Ground-state bootstrap of a circuit of five Josephson junctions on three islands

Superconducting islands 1, 2 and 3 and the ground, 0, are joined by the junctions 1–0, 1–3 (area 0.5, flux phase π/2), 2–0, 2–3 (area 0.5, flux phase π/2) and 3–0. A junction of the default area, 1, has capacitance C and Josephson energy 4, in units of e²/2C. H = 4nᵀc⁻¹n + V, where c is the capacitance matrix in units of C, nⱼ = −i ∂/∂φⱼ counts Cooper pairs, with no cut-off, and
  V = −4 cos φ₁ − 4 cos φ₂ − 4 cos φ₃ + 2 sin(φ₁ − φ₃) + 2 sin(φ₂ − φ₃).
Bound the ground energy E₀ on both sides.

Bounds, including derived ones, are rounded outwards (lower ones down, upper ones up). Gaps and growth factors come from the printed numbers.

Here c = [1.5, 0, −0.5; 0, 1.5, −0.5; −0.5, −0.5, 2], so the charging energy is (44n₁² + 8n₁n₂ + 24n₁n₃ + 44n₂² + 24n₂n₃ + 36n₃²)/15. The ground state is invariant under (φ₁, φ₂) → (φ₂, φ₁). For an angle θ, write i[H, θ] = 2κm with [θ, m] = i, and V′ = i[m, V]. The stationarity of m sin tθ is the recursion 2κt⟨m cos tθ m⟩ = ⟨V′ sin tθ⟩ − ½κt³⟨cos tθ⟩. For instance, at t = 1:
  θ = φ₁: κ = 44/15, m = (11n₁ + n₂ + 3n₃)/11, V′ = (44 sin φ₁ + 4 sin φ₂ + 12 sin φ₃ + 16 cos(φ₁ − φ₃) − 4 cos(φ₂ − φ₃))/11
    ⟨m cos θ m⟩ = (165 − 121⟨cos φ₁⟩ + 60⟨sin φ₃⟩ − 165⟨cos 2φ₁⟩ − 15⟨cos(φ₁ + φ₂)⟩ − 45⟨cos(φ₁ + φ₃)⟩ + 45⟨cos(φ₁ − φ₃)⟩ + 15⟨cos(φ₁ − φ₂)⟩ + 60⟨sin(2φ₁ − φ₃)⟩ − 15⟨sin(φ₁ + φ₂ − φ₃)⟩ − 15⟨sin(φ₁ − φ₂ + φ₃)⟩)/484
  θ = φ₁ − φ₃: κ = 56/15, m = (4n₁ − n₂ − 3n₃)/7, V′ = (16 sin φ₁ − 4 sin φ₂ − 12 sin φ₃ + 14 cos(φ₁ − φ₃) + 4 cos(φ₂ − φ₃))/7
    ⟨m cos θ m⟩ = (90⟨cos φ₁⟩ + 120⟨cos φ₃⟩ − 196⟨cos(φ₁ − φ₃)⟩ + 30⟨sin(φ₁ − φ₂)⟩ − 120⟨cos(2φ₁ − φ₃)⟩ + 30⟨cos(φ₁ + φ₂ − φ₃)⟩ − 90⟨cos(φ₁ − 2φ₃)⟩ − 30⟨cos(φ₁ − φ₂ − φ₃)⟩ + 105⟨sin(2φ₁ − 2φ₃)⟩ + 30⟨sin(φ₁ + φ₂ − 2φ₃)⟩)/784

For a real periodic F, H is the local energy ε = (H exp F)/exp F plus a positive form in the operators ∂ⱼ − ∂ⱼF. Take
  F = 0.6 cos φ₁ + 0.6 cos φ₂ + 0.6 cos φ₃ − 0.3 sin(φ₁ − φ₃) − 0.3 sin(φ₂ − φ₃)
  ∂₁F = −0.6 sin φ₁ − 0.3 cos(φ₁ − φ₃)
  ∂₂F = −0.6 sin φ₂ − 0.3 cos(φ₂ − φ₃)
  ∂₃F = −0.6 sin φ₃ + 0.3 cos(φ₁ − φ₃) + 0.3 cos(φ₂ − φ₃)
  ε = −1.824 − 2.24 cos φ₁ + 0.288 sin φ₁ − 2.24 cos φ₂ + 0.288 sin φ₂ − 2.56 cos φ₃ − 0.768 sin φ₃ + 0.528 cos 2φ₁ + 0.096 cos(φ₁ + φ₂) + 0.288 cos(φ₁ + φ₃) − 0.288 cos(φ₁ − φ₃) + 0.88 sin(φ₁ − φ₃) − 0.192 cos(φ₁ − φ₂) + 0.528 cos 2φ₂ + 0.288 cos(φ₂ + φ₃) − 0.288 cos(φ₂ − φ₃) + 0.88 sin(φ₂ − φ₃) + 0.432 cos 2φ₃ − 0.384 sin(2φ₁ − φ₃) + 0.192 sin(φ₁ + φ₂ − φ₃) − 0.288 sin(φ₁ − 2φ₃) + 0.096 sin(φ₁ − φ₂ + φ₃) − 0.096 sin(φ₁ − φ₂ − φ₃) − 0.384 sin(2φ₂ − φ₃) − 0.288 sin(φ₂ − 2φ₃) − 0.168 cos(2φ₁ − 2φ₃) − 0.096 cos(φ₁ + φ₂ − 2φ₃) − 0.168 cos(2φ₂ − 2φ₃)
A sum of squares proves ε ≥ −8.2, so E₀ ≥ −8.2.

At level L, an operator O combines products of up to L of V's exponentials, and of up to L − 1 with one nⱼ. Every state has ⟨O†O⟩ ≥ 0, and the ground state is stationary and has ⟨O†[H, O]⟩ ≥ 0 too. The least and greatest ⟨H⟩ that they allow bound E₀, by exactly checked semidefinite duals. The gap is from the lower bound to the best trial energy, relative to the energy gained from V, −E₀ ≈ 6.80.

L | operators | lower, from ⟨O†O⟩ alone | lower | upper | gap | seconds
1 | 14 | −7.63 | −7.44 | none | 0.094 | 0.1
2 | 78 | −6.874 | −6.815 | −4.64 | 0.0024 | 16

Trial states give E₀ ≤ −6.46 (a product state) and E₀ ≤ −6.799 (all |nⱼ| ≤ 9). With constraints left out at level 2:

restriction | lower | distance from the best trial energy grows by
⟨O†[H, O]⟩ ≥ 0 only at level 1, stationarity kept | −6.869 | ×4.4
no new operator uses φ₁ − φ₃ or φ₂ − φ₃ | −6.837 | ×2.4
no new operator uses φ₃ | −6.839 | ×2.5

The constraints bound other means too. The last two columns are uncertified.

mean of | certified at level 2, with ⟨H⟩ ≤ the trial energy | an optimum of ⟨O†O⟩ ≥ 0 at level 1 | product state
cos φ₁ | [0.680, 0.697] | 0.70 | 0.69
sin(φ₁ − φ₃) | [−0.503, −0.487] | −0.51 | −0.39
cos φ₃ | [0.628, 0.641] | 0.64 | 0.66
n₁² | [0.390, 0.420] | 0.31 | 0.37

O = −0.4 cos φ₁ − sin φ₁ + 0.4 cos φ₂ + sin φ₂ − 0.2 cos(φ₁ − φ₃) − 0.3 sin(φ₁ − φ₃) + 0.2 cos(φ₂ − φ₃) + 0.3 sin(φ₂ − φ₃) has zero mean, ⟨O[H, O]⟩ ≤ 6.499 and ⟨O²⟩ ≥ 1.259, so E₁ − E₀ ≤ 5.163 (diagonalization gives 4.136). With a flux phase of 0 on junction 2–3 instead, level 2 and a trial state put E₀ in [−7.310, −7.294], lower by at least 0.479. With a flux phase of π on junction 2–3 instead, level 2 and a trial state put E₀ in [−5.306, −5.295], higher by at least 1.49. Second-order perturbation theory gives −9.86, which is provably too low. The harmonic approximation min V + ½Σω, with min V ≈ −14.081 and ω ≈ 5.08, 5.38, 5.44, gives −6.131, which is provably too high.